How small can Au⁵³⁺ be?

Au⁵³⁺ (iron-like gold) has 26 electrons and a fixed nucleus, with H = Σᵢ(−½∇ᵢ² − 79/rᵢ) + W (continuum, nonrelativistic, atomic units), where W sums 1/rᵢⱼ over 325 pairs. What do bounds on energies prove about ⟨Σrᵢ⟩, ⟨Σrᵢ²⟩ and ⟨Σ1/rᵢ²⟩ in an exact ground state, of energy E?

Bounds are rounded outwards (lower ones down, upper ones up), as are the two percentages that pin ⟨Σ1/rᵢ²⟩. The gap and percentages come from the printed numbers.

The Hartree–Fock determinant [Ar] 3d⁸ ³F gives E ≤ −15565. So for an observable A and any number t, a lower bound L on H + tA gives, in the ground state, t⟨A⟩ ≥ L − E ≥ L + 15565. Smearing the 26 electrons to Gaussians of width s lowers their repulsion, and their difference from a screening charge (charges q shaped like exp(−r²/a²)) has a positive Coulomb energy. Dropping that square gives Onsager's inequality W ≥ Σᵢu(rᵢ) − D, with u(r) = maxₛ[Σq erf(r/√(a² + s²))/r − 1/(√(2π)s)] and D = ΣΣqq′/√(π(a² + a′²)). That leaves independent electrons, whose lowest levels we add up. At t = 0, (q, a) = (1.8, 0.019), (7.1, 0.058), (17, 0.16) gives D ≤ 2386.20 (the unrounded sum of self-energies near 68.0, 347, 721 and cross terms near 236, 214, 800). At a few radii, with one term for each Gaussian and the smeared electron's self-energy last, adding the terms as rounded:

r | best s | u(r) | screened charge 79 − ru
0.01 | 0.013 | 83 + 134 + 119 − 31 = 305 | 76.0
0.02 | 0.015 | 68 + 129 + 119 − 27 = 289 | 73.2
0.05 | 0.025 | 35.1 + 104.7 + 114.8 − 16.0 = 238.6 | 67.1
0.1 | 0.040 | 18.0 + 67.8 + 103.5 − 10.0 = 179.3 | 61.1
0.2 | 0.072 | 9.0 + 35.4 + 75.9 − 5.5 = 114.8 | 56.0
0.5 | 0.22 | 3.60 + 14.17 + 33.68 − 1.81 = 49.64 | 54.2

Lower bounds on the filled levels of −½∇² − 79/r + u are 1s² −2830.57, 2s² −572.92, 2p⁶ −557.77, 3s² −214.27, 3p⁶ −207.36, 3d⁸ −194.69, so E ≥ −13383.82 − 2386.20 ≥ −15771. That gap, 206 or 1.3% of the upper bound's size, gets divided by t, so t can't be small, while a large t distorts the atom.

The virial theorem puts the kinetic energy at T ≤ 15771. Hardy's inequality gives ⟨Σ1/rᵢ²⟩ ≤ 8T ≤ 126168. Filling oscillator shells, 2 × 1.5 + 6 × 2.5 + 12 × 3.5 + 6 × 4.5 = 87, gives ⟨Σrᵢ²⟩ ≥ 87²/2T ≥ 0.239. Filling hydrogenic ones gives ⟨Σ1/rᵢ⟩ ≤ 2√((2/2 + 8/8 + 16/18)T) ≤ 427, so ⟨Σrᵢ⟩ ≥ 26²/427 ≥ 1.58. Adding tA to the one-electron potential, and refitting the screening, gives, around the best t:

A | t | L | ⟨A⟩
Σ1/rᵢ² | −0.015 | −16289 | ≤ 48267
Σ1/rᵢ² | −0.03 | −16889 | ≤ 44134
Σ1/rᵢ² | −0.07 | −19165 | ≤ 51429
Σ1/rᵢ² | 0.02 | −15175 | ≥ 19500
Σ1/rᵢ² | 0.05 | −14430 | ≥ 22700
Σ1/rᵢ² | 0.1 | −13454 | ≥ 21110
Σrᵢ | 300 | −14798 | ≥ 2.55
Σrᵢ | 700 | −13593 | ≥ 2.81
Σrᵢ | 1500 | −11409 | ≥ 2.77
Σrᵢ² | 1500 | −14989 | ≥ 0.384
Σrᵢ² | 3000 | −14360 | ≥ 0.401
Σrᵢ² | 7000 | −12968 | ≥ 0.371

With the term 3000r², (q, a) = (1.9, 0.019), (5.4, 0.055), (18.4, 0.12) gives D ≤ 2785.85 and, per electron, the lower bounds 1s² −2800.21, 2s² −530.59, 2p⁶ −519.42, 3d¹⁰ −115.36, 3p⁶ −107.03, so H + tA ≥ −11573.90 − 2785.85 ≥ −14360. Hence ⟨Σrᵢ²⟩ ≥ (−14360 + 15565)/3000 ≥ 0.401. Compared with t = 0, this filling has 2 more in 3d, with 2 fewer in 3s.

With the term 700r, (q, a) = (1.9, 0.019), (6.6, 0.057), (17.4, 0.13) gives D ≤ 2742.13 and, per electron, the lower bounds 1s² −2790.56, 2s² −499.61, 2p⁶ −491.42, 3d¹⁰ −83.29, 3s² −81.59, 3p⁴ −81.44, so H + tA ≥ −10850.70 − 2742.13 ≥ −13593. Hence ⟨Σrᵢ⟩ ≥ (−13593 + 15565)/700 ≥ 2.81.

The term −0.03/r² lowers the effective l of s states to √(¼ − 0.06) − ½ = −0.064. Then (q, a) = (1.9, 0.018), (7.2, 0.057), (16.9, 0.16) gives D ≤ 2446.62 and, per electron, the lower bounds 1s² −3260.32, 2s² −617.40, 2p⁶ −568.80, 3s² −224.80, 3p⁶ −209.84, 3d⁸ −195.68, so H + tA ≥ −14442.32 − 2446.62 ≥ −16889. Hence ⟨Σ1/rᵢ²⟩ ≤ (−16889 + 15565)/(−0.03) ≤ 44134.

For comparison, per electron in the determinant's (not canonical) orbitals:

subshell | ⟨1/r²⟩ | ⟨r⟩ | ⟨r²⟩
1s | 12340 | 0.0192 | 0.000490
2s | 1391 | 0.0803 | 0.00756
2p | 464 | 0.0679 | 0.00557
3s | 338 | 0.196 | 0.0438
3p | 112 | 0.187 | 0.0401
3d | 65.1 | 0.162 | 0.0303
sum over all 26 | 32115 | 3.42 | 0.620

So ⟨Σ1/rᵢ²⟩, of which 1s supplies 77%, is pinned between 70% and 138% of the determinant's value. The bound on ⟨Σrᵢ⟩ reaches 82% (from T alone, 46%), and that on ⟨Σrᵢ²⟩, of which 3d supplies 39%, reaches 65% (from T alone, 39%). Neither gets an upper bound, since for t < 0 the energy is unbounded below.